Ground-state bootstrap of a double well coupled to three harmonic modes

On the whole of ℝ⁴, with ħ = 1, H = ½(p_x² + p_y² + p_z² + p_w²) + V and
  V = 0.5(x² − 1)² + 0.25(y − x)² + 0.5(z − x/2)² + 3(w − x²/4)².
Bound the ground energy E₀ on both sides.

Bounds, including derived ones, are rounded outwards (lower ones down, upper ones up). Widths, growth factors and percentages come from the printed numbers, and keep two significant digits.

Expanded, V = 0.6875x⁴ − 1.5x²w − 0.625x² − 0.5xy − 0.5xz + 0.25y² + 0.5z² + 3w² + 0.5. The ground state is invariant under (x, y, z) → (−x, −y, −z). The partial derivatives of V are
  V_x = 2.75x³ − 3xw − 1.25x − 0.5y − 0.5z
  V_y = −0.5x + 0.5y
  V_z = −0.5x + z
  V_w = −1.5x² + 6w
Stationarity, ⟨[H, O]⟩ = 0, gives
  O = xp_x: ⟨p_x²⟩ = 2.75⟨x⁴⟩ − 3⟨x²w⟩ − 1.25⟨x²⟩ − 0.5⟨xy⟩ − 0.5⟨xz⟩
  O = yp_y: ⟨p_y²⟩ = −0.5⟨xy⟩ + 0.5⟨y²⟩
  O = zp_z: ⟨p_z²⟩ = −0.5⟨xz⟩ + ⟨z²⟩
  O = wp_w: ⟨p_w²⟩ = −1.5⟨x²w⟩ + 6⟨w²⟩
  O = p_w: −1.5⟨x²⟩ + 6⟨w⟩ = 0
  O = xp_y − yp_x: −2.75⟨x³y⟩ + 3⟨xyw⟩ − 0.5⟨x²⟩ + 1.75⟨xy⟩ + 0.5⟨y²⟩ + 0.5⟨yz⟩ = 0
So E₀ = ⟨ε⟩, with ε = 2.0625x⁴ − 3.75x²w − 1.25x² − xy − xz + 0.5y² + z² + 6w² + 0.5.

Every state has ⟨O†O⟩ ≥ 0, and the ground state also has ⟨O†[H, O]⟩ ≥ 0, as O cannot lower its energy.

Give weight 1 to x and weight 2 to y, z, w and each momentum. Both conditions, for all O up to a total weight, and stationarity, for products of two such O, form a semidefinite program in the moments. Its least and greatest ⟨H⟩ bound E₀, and its duals are checked exactly. The width between the bounds is relative to the zero-point energy, E₀ − min V ≈ 2.80.

constraints | free moments | lower | upper | width | seconds
⟨V⟩ with position moments only | 10 | 0 | none | — | 0.02
weight 2, without ⟨O†[H, O]⟩ ≥ 0 | 8 | 2.33 | none | — | 0.03
weight 2 (10 operators) | 8 | 2.33 | 3.04 | 0.25 | 0.06
weight 3 (18 operators) | 24 | 2.778 | 2.92 | 0.051 | 0.1
weight 4 (54 operators) | 66 | 2.795478 | 2.795533 | 2.0×10⁻⁵ | 2
weight 5 (90 operators) | 176 | 2.7954950 | 2.79549617 | 4.2×10⁻⁷ | 17

Trial states give E₀ ≤ 2.91 (Hartree product) and E₀ ≤ 2.7954987 (20 oscillator states a variable). The bootstrap's upper bound passes the first at weight 4.

With constraints left out at weight 4, each bound's distance from the opposite end of the best interval, [2.7954950, 2.79549617], grows by the factor in brackets:

restriction | lower | upper
no product of two momenta | 2.79500 (×27) | 2.7980 (×66)
no O above weight 2 mixes variables | 2.774 (×1200) | 2.90 (×2800)
⟨O†O⟩ only without momenta | 2.54 (×14000) | 2.809 (×360)
no O of weight 4 acts on x | 2.785 (×580) | 2.872 (×2000)
no O of weight 4 acts on w | 2.79502 (×26) | 2.7978 (×61)

The same constraints bound other means. The further columns are uncertified.

mean of | certified at weight 4 | a loose optimum at weight 2, without ⟨O†[H, O]⟩ ≥ 0 | Hartree product state
w | [0.13540, 0.13547] | 0.27 | 0.11
x² | [0.54161, 0.54185] | 1.07 | 0.44
y² | [0.90332, 0.90353] | 1.30 | 0.71
z² | [0.56010, 0.56017] | 0.67 | 0.50
w² | [0.23214, 0.23216] | 0.28 | 0.22
xy | [0.25900, 0.25923] | 0.70 | 0 within 10⁻⁴
z²w² | [0.13234, 0.13237] | not fixed | 0.11
y²w² | [0.21661, 0.21668] | not fixed | 0.15
x⁴ | [0.70017, 0.70048] | 1.14 | 0.48

The covariance of x and y is in [0.25900, 0.25923], so they are correlated. O = 0.69x + y + 0.37z + 0.11xw − 0.07x³ has zero mean, ⟨O[H, O]⟩ ≤ 0.7556 and ⟨O²⟩ ≥ 1.6711, so E₁ − E₀ ≤ 0.453 (diagonalization gives 0.450). A Gaussian with variances 0.39, 0.71, 0.5 and 0.2, centred at (0, 0, 0, 0.1), gives E₀ ≤ 2.941, above the best upper bound by 5.2% of the zero-point energy.